Anticommutation bounds for the Kitaev–Heisenberg model on a 12-site fragment of the honeycomb lattice

With Pauli matrices X, Y, Z on 12 sites, H is the sum of
−YᵢYⱼ − ZᵢZⱼ on i–j = 5–9, 7–8, 11–12
−XᵢXⱼ − ZᵢZⱼ on i–j = 1–3, 4–5, 6–10, 8–11, 9–12
−XᵢXⱼ − YᵢYⱼ on i–j = 2–6, 3–7, 4–8, 9–10
Bound its lowest eigenvalue E₀.

Bounds, including those on the stars' eigenvalues, are rounded outwards (lower ones down, upper ones up). Percentages come from the printed bounds.

The 24 terms alone give E₀ ≥ −24×1 = −24. If strings P anticommute in pairs, (Σ cP)² = Σ c². Split H into such groups, and add up their minima:
  −Y₅Y₉ − Z₉Z₁₂ − X₉X₁₀ ≥ −√3
  −Z₅Z₉ − X₉X₁₂ − Y₉Y₁₀ ≥ −√3
  −Y₇Y₈ − Z₈Z₁₁ − X₄X₈ ≥ −√3
  −Z₇Z₈ − X₈X₁₁ − Y₄Y₈ ≥ −√3
  −X₁X₃ − Y₃Y₇ ≥ −√2
  −Z₁Z₃ − X₃X₇ ≥ −√2
  −X₆X₁₀ − Y₂Y₆ ≥ −√2
  −Z₆Z₁₀ − X₂X₆ ≥ −√2
  the 4 terms left, one by one, ≥ −4
So E₀ ≥ −4×√3 − 4×1 − 4×√2 ≥ −16.586.

Halving some terms between two groups does better:
  −Y₅Y₉ − Z₉Z₁₂ − X₉X₁₀ ≥ −√3
  −Z₅Z₉ − X₉X₁₂ − Y₉Y₁₀ ≥ −√3
  −Y₇Y₈ − 0.5Z₈Z₁₁ − 0.5X₄X₈ ≥ −√1.5
  −Z₇Z₈ − 0.5X₈X₁₁ − 0.5Y₄Y₈ ≥ −√1.5
  −Y₁₁Y₁₂ − 0.5Z₈Z₁₁ ≥ −√1.25
  −Z₁₁Z₁₂ − 0.5X₈X₁₁ ≥ −√1.25
  −X₁X₃ − Y₃Y₇ ≥ −√2
  −Z₁Z₃ − X₃X₇ ≥ −√2
  −X₄X₅ − 0.5Y₄Y₈ ≥ −√1.25
  −Z₄Z₅ − 0.5X₄X₈ ≥ −√1.25
  −X₆X₁₀ − Y₂Y₆ ≥ −√2
  −Z₆Z₁₀ − X₂X₆ ≥ −√2
So E₀ ≥ −2×√3 − 2×√1.5 − 4×√1.25 − 4×√2 ≥ −16.043.

Or split H into stars, each with half of each of one site's bonds. Their lowest eigenvalues are at least −1 for {1,2}, −1.367 for {3…7,10,11,12} and −1.708 for {8,9}, so E₀ ≥ −16.352.

From above, take a stabilizer state with Y₇Y₈ = Z₇Z₈ = Y₁₁Y₁₂ = Z₁₁Z₁₂ = X₁X₃ = Z₁Z₃ = X₄X₅ = Z₄Z₅ = X₂X₆ = Y₂Y₆ = X₉X₁₀ = Y₉Y₁₀ = +1. The other 12 terms average 0, as each anticommutes with one of these (Y₅Y₉ with X₄X₅, Z₅Z₉ with X₄X₅, X₆X₁₀ with Y₂Y₆, Z₆Z₁₀ with X₂X₆, X₈X₁₁ with Y₇Y₈, Z₈Z₁₁ with Y₇Y₈, X₉X₁₂ with Y₁₁Y₁₂, Z₉Z₁₂ with Y₁₁Y₁₂, …). So E₀ ≤ −12×1 = −12.

A Lanczos vector on 4096 states certifies E₀ ≤ −14.25271. Relative to that upper bound, the groups are 13% off, the stars 15% and the stabilizer state 16%. A moment bound minimizes ⟨H⟩ requiring only ⟨O†O⟩ ≥ 0, for O in the span of 1 and:
  the 36 single Paulis (198 moments after symmetry): no gain over −24
  the 24 terms, knowing only which anticommute (Lovász): E₀ ≥ −15.950, 12% off
  the terms, with their true products (258 moments): E₀ ≥ −15.950, 12% off
  + all strings on a site or bond (1290 moments, 0.8 s): E₀ ≥ −14.710, 3.2% off
  + products of touching terms (2183 moments, 3 s): E₀ ≥ −14.457, 1.4% off

Uncertified means of each type of term:
term | Lovász | last relaxation | a ground state
YY on 5–9, 7–8, 11–12 | 0.690 | 0.606 | 0.604
ZZ on 5–9, 7–8, 11–12 | 0.690 | 0.638 | 0.653
XX on 1–3, 4–5, 6–10, … | 0.656 | 0.633 | 0.609
ZZ on 1–3, 4–5, 6–10, … | 0.656 | 0.571 | 0.554
XX on 2–6, 3–7, 4–8, … | 0.655 | 0.635 | 0.630
YY on 2–6, 3–7, 4–8, … | 0.655 | 0.541 | 0.537